An infinite checkered ladder of BaSe, with a cell of 11.7 bohr and model ions

The chain runs along x with period a = 11.7 bohr, and each cell holds Ba at (0, 2.95, 0), (1/2, −2.95, 0) and Se at (0, −2.95, 0), (1/2, 2.95, 0), given as (x/a, y, z) with y and z in bohr. The atoms are clamped model ions, with Z = 2, r_c = 2.25 for Ba, and Z = 6, r_c = 0.85 for Se. They repel as point charges, and attract an electron by −Z[erf(2r/r_c + 2) + erf(2r/r_c − 2)]/2r. Electrons, N = 16 per cell, move in all of three-dimensional space with kinetic energy p²/2 and repulsion 1/r (atomic units). Bound the ground-state energy per cell, e, in the limit of long periodic supercells. Then do the same for a second geometry (alternating linear chain), with N = 8. That chain runs along x with period a = 11.1 bohr, and each cell holds Ba at (0, 0, 0) and Se at (1/2, 0, 0), given as (x/a, y, z) with y and z in bohr.

Bounds are rounded outwards (lower ones down, upper ones up). Gaps, percentages and bounds on energy differences come from the printed numbers.

From below. Replace the repulsion by erf(r/s)/r with s = 2.2, which is smaller and has a positive Fourier transform. Its energy then lies above its tangent at any reference charge (Onsager). Neutralize each ion by Gaussian clouds ∝ exp(−r²/w²), with the charges Ba 2 (w = 3.6); Se 6 (w = 1.3). The electrons become independent, and a cloud of charge q adds q erf(r/√(w² + s²))/r to its ion's potential, which makes it short-ranged:

r | 0.7 | 1 | 3 | 4 | 6
Ba | 0.46 | 0.41 | −0.094 | −0.083 | −0.015
Se | −0.063 | −1.6 | −0.19 | −0.040 | −0.00090

The constants per cell are −N/(s√π) = −4.103 for the electrons' self-energy, −14.982 for the clouds', and 0.775 from the leftover repulsions Σqq′ erfc(d/√(w² + w′² + s²))/d between sites at distance d. They come from these pairs, at unrounded d:

pair | d | number per cell | energy
Ba–Se | 5.850 | 4 | 0.500
Ba–Se | 5.900 | 2 | 0.239
Ba–Ba | 8.309 | 2 | 0.033
Ba–Ba | 11.70 | 2 | 0.002
others | – | – | 0.0005

Neumann walls can only lower the levels, so cut space at a centred tube of cross-section 16 × 10. Outside it the potential exceeds −0.089, so nothing there lies below the Fermi level, −0.283. Each screened ion's potential is negative from the walls on, so adding its mirror images lowers the potential inside and makes it periodic. Those bands are certified with 4519 cosine and plane waves, where a Schur complement for the others costs 0.025, and on 15 k-points, where concavity in k costs 0.0026. With both allowances they sum to at least −6.592, and the occupied ones, with all but the farthest waves' part of that complement, are:

band | parity | near k = 0 | sampled range | electrons | energy
1 | even in z | −0.762 | −0.762 to −0.761 | 2 | −1.522
2 | even in z | −0.760 | −0.761 to −0.760 | 2 | −1.521
3 | even in z | −0.311 | −0.311 to −0.310 | 2 | −0.622
4 | even in z | −0.301 | −0.310 to −0.301 | 2 | −0.611
5 | even in z | −0.300 | −0.300 to −0.292 | 2 | −0.592
6 | even in z | −0.290 | −0.292 to −0.290 | 2 | −0.581
7 | odd in z | −0.287 | −0.287 to −0.285 | 2 | −0.572
8 | odd in z | −0.283 | −0.285 to −0.283 | 2 | −0.567
The energies total −6.588. Concavity, the farthest waves and rounding take off another 0.004.

From above. Take Bloch orbitals that vanish on the walls (3889 waves, periodic parts frozen around each of 5 k-points). Confining the electric field to the tube can only raise its energy (Thomson), which bounds the electrostatics by an Ewald sum over mirror images, whose cores only repel. The freezing damps exchange at separation r by no more than a factor 1 − (r/32)², and what lies beyond is negative and dropped.

trial state | kinetic | ions and Hartree ≤ | exchange ≤ | e ≤ | time
unpolarized | 6.922 | −21.978 | −4.501 | −19.55 | 10 s

The lower bound depends on the clouds as follows, each with its own s. The sums list the three constants in the order above, and gaps are relative to the trial state's exchange energy.

clouds | s | constants + bands | e ≥ | gap to −19.55, over 4.501 | time
points (w = 0) | 2.4 | −3.761 − 18.806 + 0.007 − 4.078 | −26.64 | 158% | 17 s
Ba 2 (w = 3.6); Se 6 (w = 1.3) | 2.2 | −4.103 − 14.982 + 0.775 − 6.592 | −24.91 | 119% | 17 s

At fixed clouds, s trades two losses, measured here in the best trial state: the dropped repulsion erfc(r/s)/r, mirror images included, and the energy of the density's fluctuations about its mean.

s | dropped repulsion | fluctuations | constants + bands | e ≥
0.99 | 0.730 | 5.19 | −9.118 − 20.324 + 0.464 − 0.896 | −29.88
1.5 | 1.65 | 2.57 | −6.018 − 17.970 + 0.562 − 1.973 | −25.40
2.2 | 3.27 | 1.23 | −4.103 − 14.982 + 0.775 − 6.592 | −24.91
2.8 | 4.78 | 0.743 | −3.224 − 12.904 + 1.033 − 11.550 | −26.65
3.3 | 6.03 | 0.518 | −2.735 − 11.497 + 1.308 − 15.282 | −28.21

The walls can also be moved in. The spreads are the electrons' uncertified rms y and z.

tube | potential outside ≥ | e ≥ (Neumann) | spread | e ≤ (Dirichlet) | spread
12 × 6 | – | no certificate | – | −18.05 | 3.05, 1.13
14 × 8 | −0.27 | −25.05 | 3.19, 1.29 | −19.26 | 3.17, 1.32
16 × 10 | −0.089 | −24.91 | 3.16, 1.25 | −19.55 | 3.24, 1.44

So −24.91 ≤ e ≤ −19.55, a gap of 0.335 per electron. Per cell it is 119% of the trial exchange energy and 27% of the upper bound's size. At s = 2.2 the two losses make up 61.0% and 22.9% of the gap, and the band sum's allowances 0.5%, which leaves 15.6% for the rest.

The second chain. With s = 2.2 and the clouds Ba 2 (w = 3.7); Se 6 (w = 1.3), the pair terms include 0.350 from 2 Ba–Se at 5.550 and 0.002 from 1 Ba–Ba at 11.10. In a tube of 10 × 10, the floor outside is −0.048 and the bands fill to −0.280:

band | parity | near k = 0 | sampled range | electrons | energy
1 | even in y, even in z | −0.755 | about −0.755 | 2 | −1.510
2 | even in y, even in z | −0.303 | −0.304 to −0.303 | 2 | −0.607
3 | even in y, odd in z | −0.280 | about −0.280 | 2 | −0.561
4 | odd in y, even in z | −0.280 | about −0.280 | 2 | −0.561
The energies total −3.239. Concavity, the farthest waves and rounding take off another 0.002.

trial state | kinetic | ions and Hartree ≤ | exchange ≤ | e ≤ | time
unpolarized | 3.481 | −10.958 | −2.253 | −9.73 | 2 s

clouds | s | constants + bands | e ≥ | gap to −9.73, over 2.253 | time
points (w = 0) | 2.4 | −1.881 − 9.403 + 0.005 − 2.035 | −13.32 | 159% | 2 s
Ba 2 (w = 3.7); Se 6 (w = 1.3) | 2.2 | −2.052 − 7.482 + 0.352 − 3.241 | −12.43 | 120% | 2 s

s | dropped repulsion | fluctuations | constants + bands | e ≥
0.99 | 0.364 | 2.59 | −4.559 − 10.151 + 0.227 − 0.326 | −14.81
1.5 | 0.819 | 1.28 | −3.009 − 8.975 + 0.268 − 0.827 | −12.55
2.2 | 1.62 | 0.612 | −2.052 − 7.482 + 0.352 − 3.241 | −12.43
2.8 | 2.36 | 0.369 | −1.612 − 6.444 + 0.450 − 5.679 | −13.29
3.3 | 2.95 | 0.256 | −1.368 − 5.741 + 0.548 − 7.490 | −14.06

tube | potential outside ≥ | e ≥ (Neumann) | spread | e ≤ (Dirichlet) | spread
6 × 6 | – | no certificate | – | −8.62 | 1.13, 1.13
8 × 8 | −0.14 | −12.53 | 1.30, 1.30 | −9.51 | 1.32, 1.32
10 × 10 | −0.048 | −12.43 | 1.25, 1.25 | −9.73 | 1.44, 1.44

So −12.43 ≤ e ≤ −9.73, a gap of 0.338 per electron. Per formula unit (2 in the first cell and 1 in the second), the second energy minus the first lies between −2.66 and 2.73, though the upper bounds alone differ by 0.05.